How small can Tl¹²⁺ be?

The thallium ion Tl¹²⁺ has 69 electrons and a fixed nucleus, with H = Σᵢ(−½∇ᵢ² − 81/rᵢ) + W (continuum, nonrelativistic, atomic units), where W sums 1/rᵢⱼ over 2346 pairs. What do bounds on energies prove about ⟨Σrᵢ⟩, ⟨Σrᵢ²⟩ and ⟨Σ1/rᵢ²⟩ in an exact ground state, of energy E?

Bounds are rounded outwards (lower ones down, upper ones up), as are the two percentages that pin ⟨Σ1/rᵢ²⟩. The gap and percentages come from the printed numbers.

The Hartree–Fock determinant [Xe] 4f¹⁴ 5d ²D gives E ≤ −18919. So for an observable A and any number t, a lower bound L on H + tA gives, in the ground state, t⟨A⟩ ≥ L − E ≥ L + 18919. Smearing the 69 electrons to Gaussians of width s lowers their repulsion, and their difference from a screening charge (charges q shaped like exp(−r²/a²)) has a positive Coulomb energy. Dropping that square gives Onsager's inequality W ≥ Σᵢu(rᵢ) − D, with u(r) = maxₛ[Σq erf(r/√(a² + s²))/r − 1/(√(2π)s)] and D = ΣΣqq′/√(π(a² + a′²)). That leaves independent electrons, whose lowest levels we add up. At t = 0, (q, a) = (3.6, 0.026), (13.9, 0.093), (30.2, 0.28), (21, 0.64) gives D ≤ 6895.34 (the unrounded sum of self-energies near 199, 829, 1299, 275 and cross terms near 585, 436, 133, 1605, 509, 1024). At a few radii, with one term for each Gaussian and the smeared electron's self-energy last, adding the terms as rounded:

r | best s | u(r) | screened charge 81 − ru
0.01 | 0.013 | 134 + 166 + 122 + 37 − 31 = 428 | 76.7
0.03 | 0.018 | 98 + 160 + 121 + 37 − 22 = 394 | 69.2
0.1 | 0.038 | 35.9 + 116.9 + 115.7 + 36.7 − 10.5 = 294.7 | 51.5
0.3 | 0.088 | 12.0 + 46.3 + 85.7 + 34.2 − 4.5 = 173.7 | 28.9
1 | 0.33 | 3.60 + 13.90 + 30.17 + 19.96 − 1.21 = 66.42 | 14.6
3 | 1.3 | 1.20 + 4.63 + 10.05 + 6.98 − 0.31 = 22.55 | 13.4

Lower bounds on the filled levels of −½∇² − 81/r + u are 1s² −2866.32, 2s² −493.43, 2p⁶ −476.97, 3s² −125.24, 3p⁶ −117.07, 3d¹⁰ −101.40, 4s² −34.90, 4p⁶ −31.23, 4d¹⁰ −24.34, 4f¹⁴ −14.94, 5s² −12.39, 5p⁶ −11.03, 5d −8.64, so E ≥ −12357.56 − 6895.34 ≥ −19253. That gap, 334 or 1.8% of the upper bound's size, gets divided by t, so t can't be small, while a large t distorts the atom.

The virial theorem puts the kinetic energy at T ≤ 19253. Hardy's inequality gives ⟨Σ1/rᵢ²⟩ ≤ 8T ≤ 154024. Filling oscillator shells, 2 × 1.5 + 6 × 2.5 + 12 × 3.5 + 20 × 4.5 + 29 × 5.5 = 309.5, gives ⟨Σrᵢ²⟩ ≥ 309.5²/2T ≥ 2.4. Filling hydrogenic ones gives ⟨Σ1/rᵢ⟩ ≤ 2√((2/2 + 8/8 + 18/18 + 32/32 + 9/50)T) ≤ 568, so ⟨Σrᵢ⟩ ≥ 69²/568 ≥ 8.3. Adding tA to the one-electron potential, and refitting the screening, gives, around the best t:

A | t | L | ⟨A⟩
Σ1/rᵢ² | −0.02 | −20013 | ≤ 54700
Σ1/rᵢ² | −0.05 | −21497 | ≤ 51560
Σ1/rᵢ² | −0.1 | −26366 | ≤ 74470
Σ1/rᵢ² | 0.03 | −18327 | ≥ 19733
Σ1/rᵢ² | 0.07 | −17351 | ≥ 22400
Σ1/rᵢ² | 0.15 | −15916 | ≥ 20020
Σrᵢ | 70 | −17671 | ≥ 17.8
Σrᵢ | 150 | −16095 | ≥ 18.8
Σrᵢ | 300 | −13495 | ≥ 18.0
Σrᵢ² | 70 | −18489 | ≥ 6.1
Σrᵢ² | 150 | −17838 | ≥ 7.2
Σrᵢ² | 300 | −16903 | ≥ 6.7

With the term 150r², (q, a) = (1.8, 0.018), (6, 0.053), (15.6, 0.13), (45.3, 0.33) gives D ≤ 8226.11 and, per electron, the lower bounds 1s² −2829.95, 2s² −460.62, 2p⁶ −443.84, 3s² −93.94, 3p⁶ −85.77, 3d¹⁰ −70.11, 4s² 4.96, 4p⁶ 8.51, 4d¹⁰ 14.88, 4f¹⁴ 22.30, 5s² 55.76, 5p⁶ 57.41, 5g 58.29, so H + tA ≥ −9611.53 − 8226.11 ≥ −17838. Hence ⟨Σrᵢ²⟩ ≥ (−17838 + 18919)/150 ≥ 7.2. Compared with t = 0, this filling has 1 more in 5g, with 1 fewer in 5d.

With the term 150r, (q, a) = (2.3, 0.02), (8.8, 0.065), (20.7, 0.17), (37, 0.35) gives D ≤ 8452.88 and, per electron, the lower bounds 1s² −2817.52, 2s² −442.51, 2p⁶ −426.81, 3s² −67.22, 3p⁶ −59.74, 3d¹⁰ −45.70, 4s² 38.68, 4p⁶ 42.02, 4d¹⁰ 47.93, 4f¹⁴ 54.83, 5s² 88.86, 5p⁶ 90.43, 5d 92.90, so H + tA ≥ −7641.20 − 8452.88 ≥ −16095. Hence ⟨Σrᵢ⟩ ≥ (−16095 + 18919)/150 ≥ 18.8.

The term −0.05/r² lowers the effective l of s states to √(¼ − 0.1) − ½ = −0.11. Then (q, a) = (3, 0.02), (12.3, 0.08), (26.8, 0.24), (26.5, 0.57) gives D ≤ 7063.33 and, per electron, the lower bounds 1s² −3727.03, 2s² −577.77, 2p⁶ −495.47, 3s² −143.12, 3p⁶ −120.33, 3d¹⁰ −102.09, 4s² −39.33, 4p⁶ −31.91, 4d¹⁰ −24.36, 4f¹⁴ −14.70, 5s² −13.40, 5p⁶ −11.12, 5d −8.61, so H + tA ≥ −14433.19 − 7063.33 ≥ −21497. Hence ⟨Σ1/rᵢ²⟩ ≤ (−21497 + 18919)/(−0.05) ≤ 51560.

For comparison, per electron in the determinant's (not canonical) orbitals:

subshell | ⟨1/r²⟩ | ⟨r⟩ | ⟨r²⟩
1s | 12974 | 0.0187 | 0.000466
2s | 1455 | 0.0785 | 0.00723
2p | 486 | 0.0664 | 0.00533
3s | 333 | 0.198 | 0.0445
3p | 111 | 0.188 | 0.0409
3d | 64.8 | 0.164 | 0.0314
4s | 85.1 | 0.432 | 0.210
4p | 28.2 | 0.435 | 0.214
4d | 15.4 | 0.441 | 0.223
4f | 8.78 | 0.449 | 0.238
5s | 19.8 | 0.922 | 0.945
5p | 6.44 | 0.968 | 1.04
5d | 3.21 | 1.08 | 1.31
sum over all 69 | 34452 | 26.7 | 17.4

So ⟨Σ1/rᵢ²⟩, of which 1s supplies 75%, is pinned between 65% and 150% of the determinant's value. The bound on ⟨Σrᵢ⟩ reaches 70% (from T alone, 31%), and that on ⟨Σrᵢ²⟩, of which 5p supplies 36%, reaches 41% (from T alone, 14%). Neither gets an upper bound, since for t < 0 the energy is unbounded below.